Three qubits on a chain with XY exchange, and one mode with bond coupling

With Pauli matrices X, Y, Z and an untruncated oscillator a, in units of a's quantum,
H = 0.5(Z₁ + Z₂ + Z₃) + 0.5(X₁X₂ + Y₁Y₂ + X₂X₃ + Y₂Y₃) + a†a + 0.4(X₁X₂ + Y₁Y₂ − X₂X₃ − Y₂Y₃)(a + a†).
Bound the ground energy E from below, by sums of squares and by constraints on the ground state's moments.

Bounds are rounded outwards (lower ones down, upper ones up). Gaps and percentages come from the printed numbers, unless stated otherwise.

H is real and commutes with Z₁Z₂Z₃ and the relabelling (3 → 1, 1 → 3, a → −a). A Ritz state with up to 12 quanta gives E ≤ −2.337503, which is S ≈ 0.423 below the uncoupled level at −1.9142. Dropping the square A†A with A = 0.4(X₁X₂ + Y₁Y₂ − X₂X₃ − Y₂Y₃) + a leaves −0.64 + 0.5(Z₁ + Z₂ + Z₃) + 0.5(X₁X₂ + Y₁Y₂ + X₂X₃ + Y₂Y₃) + 0.32(Z₁Z₂ + X₁X₃ + Y₁Y₃ + Z₂Z₃), so E ≥ −2.6923, a gap of 0.84 S.

Any other squares A†A may be dropped too, if what remains acts on the qubits alone. Letting A combine a, a† and qubit operators of the same symmetry gives −2.3833, closing 87% of that gap. Further terms in A, the best pair first, with the runners-up in brackets:
X₁X₃a and X₁X₃a†: −2.3541, 95% closed (in their place, the pair with Y₁Y₃a would reach about −2.3541 and that with X₁Z₂X₃a −2.3541).
Z₂a and Z₂a†: −2.3432, 98% closed (in their place, the pair with Y₁Y₃a would reach about −2.3432 and that with Z₁Z₃a −2.3432).
X₁Z₂X₃a and X₁Z₂X₃a†: −2.33807, 99.8% closed (in their place, the pair with Y₁Y₃a would reach about −2.33807 and that with (X₁X₂a + X₂X₃a) −2.34265).

Pruned and rounded, such a certificate is H = R + Σ Qᵢⱼvᵢ†vⱼ, with Q positive semidefinite and given by its lower triangle:
v = (Z₁ − Z₃, X₁X₂ − X₂X₃, i(X₁Y₂ − Y₂X₃), i(Y₁X₂ − X₂Y₃), i(X₁Y₃ − Y₁X₃), Z₂a, Z₂a†, X₁X₃a, X₁X₃a†),
Q = [0.054; 0.04, 0.033; −0.053, −0.033, 0.225; 0.013, 0.002, −0.176, 0.165; −0.073, −0.052, 0.192, −0.126, 0.19; 0.049, 0.059, 0.278, −0.33, 0.131, 0.833; −0.049, −0.037, 0.122, −0.07, 0.131, 0.03, 0.104; 0.001, 0, 0.048, −0.036, 0.043, 0.041, 0.042, 0.033; 0.001, 0, −0.048, 0.036, −0.043, −0.042, −0.041, −0.03, 0.03].
Expanding reproduces H's terms with oscillators, for example:
X₁X₂a: 0.278 + 0.122 = 0.4
Y₁Y₂a: 0.33 + 0.07 = 0.4
a†a: 0.833 + 0.104 + 0.033 + 0.03 = 1
Z₁a: 0.043 − 0.043 = 0
iX₁Y₂a: −0.059 − 0.037 + 0.048 + 0.048 = 0
Z₁Z₂a: 0.049 − 0.049 = 0
iX₁Y₃a: −0.001 + 0.001 = 0
X₁X₂Z₃a: −0.036 + 0.036 = 0
iX₁Z₂Y₃a: −0.131 + 0.131 = 0
a²: 0.03 − 0.03 = 0
What remains is R = −1.468 + 0.504(Z₁ + Z₃) + 0.368Z₂ + 0.222(X₁X₂ + X₂X₃) + 0.01(Y₁Y₂ + Y₂Y₃) + 0.352(Z₁Z₂ + Z₂Z₃) + 0.224X₁X₃ + 0.038Y₁Y₃ + 0.488Z₁Z₃ + 0.184(X₁X₂Z₃ + Z₁X₂X₃) + 0.214X₁Z₂X₃, whose lowest eigenvalue gives E ≥ −2.373. This short version closes 90% of the first gap.

Allowing every A that is linear in the oscillator is the same as minimizing ⟨H⟩ over moments of degree 2 with all ⟨A†A⟩ ≥ 0, and gives −2.33804. An eigenstate also has ⟨[H, O]⟩ = 0, which that optimum violates. Of the most violated cases, these four gain most, with shares from unrounded bounds:
[H, Y₁Y₂Z₃a] = −0.4Z₃ − 0.4iY₁X₃ + 0.4(Y₁Z₂Y₃ + Z₁Z₂Z₃) + iY₁X₃a − i(X₁Y₂Z₃a + Y₁X₂Z₃a) − Y₁Y₂Z₃a − 0.8i(Y₁X₃a² + Y₁X₃a†a) has the mean −0.0021. Imposed alone, it closes under 1% of what is left.
[H, X₁X₂Z₃a] = −0.4Z₃ + 0.4iX₁Y₃ + 0.4(X₁Z₂X₃ + Z₁Z₂Z₃) − iX₁Y₃a − X₁X₂Z₃a + i(X₁Y₂Z₃a + Y₁X₂Z₃a) + 0.8i(X₁Y₃a² + X₁Y₃a†a) has the mean −0.0021. Imposed alone, it closes under 1% of what is left.
[H, X₁X₂a] = −0.4 + 0.4(Z₁Z₂ + X₁X₃) + 0.4iX₁Z₂Y₃ − X₁X₂a + i(X₁Y₂a + Y₁X₂a) − iX₁Z₂Y₃a + 0.8i(X₁Z₂Y₃a² + X₁Z₂Y₃a†a) has the mean 0.0021. Imposed alone, it closes under 1% of what is left.
[H, Y₁Y₂a] = −0.4 + 0.4(Z₁Z₂ + Y₁Y₃) − 0.4iY₁Z₂X₃ − i(X₁Y₂a + Y₁X₂a) − Y₁Y₂a + iY₁Z₂X₃a − 0.8i(Y₁Z₂X₃a² + Y₁Z₂X₃a†a) has the mean 0.0021. Imposed alone, it closes under 1% of what is left.
A ground state has ⟨O†[H, O]⟩ ≥ 0 as well, since O cannot lower its energy. One case limits the fourth moment:
O = a²: ⟨0.8(X₁X₂a†²a + Y₁Y₂a†²a − X₂X₃a†²a − Y₂Y₃a†²a) + 2a†²a²⟩ ≤ 0.

In the table O runs over the products whose commutator fits the degree, and ⟨Oᵢ†[H, Oⱼ]⟩ is a positive matrix. A row keeps the bound from a subset of its constraints if that came out higher.
constraints | moments | lower bound | gap/S | time
degree 2: squares | 59 | −2.33804 | 0.0013 | 20 ms
and [H, O] | 59 | −2.33791 | 9.6e-4 | 30 ms
and O†[H, O] | 59 | −2.33791 | 9.6e-4 | 90 ms
degree 4: squares alone | 137 | −2.33804 | 0.0013 | 0.1 s
and O†[H, O] for O = a² | 137 | −2.337548 | 1.1e-4 | 90 ms
and [H, O] | 137 | −2.337520 | 4.0e-5 | 80 ms
and O†[H, O] | 137 | −2.337520* | 4.0e-5 | 1 s
*Proved, but the solver was too inaccurate to tell whether these constraints give more.
Squares of degree 4 alone gain nothing, as their quartic terms cannot cancel. The solver's residuals are bounded with the ground state's ‖aᵏψ‖ ≤ 1.6ᵏ, which follows from taking those powers for O. Maximizing ⟨H⟩ under the last row's constraints gives E ≤ −2.337431 with no trial state.

With ⟨H⟩ held below the Ritz bound, the sixth row encloses these moments of the equal mixture of ground states:
moment | first row's optimum (uncertified) | proved
⟨Z₁⟩ | −0.522 | [−0.5230, −0.5229]
⟨Z₂⟩ | 0.045 | [0.0458, 0.0459]
⟨X₁X₂⟩ | −0.511 | [−0.5115, −0.5111]
⟨Y₁Y₂⟩ | −0.511 | [−0.5115, −0.5111]
⟨X₁X₂a⟩ | −0.416 | [−0.4155, −0.4149]
⟨Y₁Y₂a⟩ | −0.416 | [−0.4155, −0.4149]
⟨a²⟩ | 0.666 | [0.6639, 0.6648]
⟨a†a⟩ | 0.515 | [0.513, 0.515]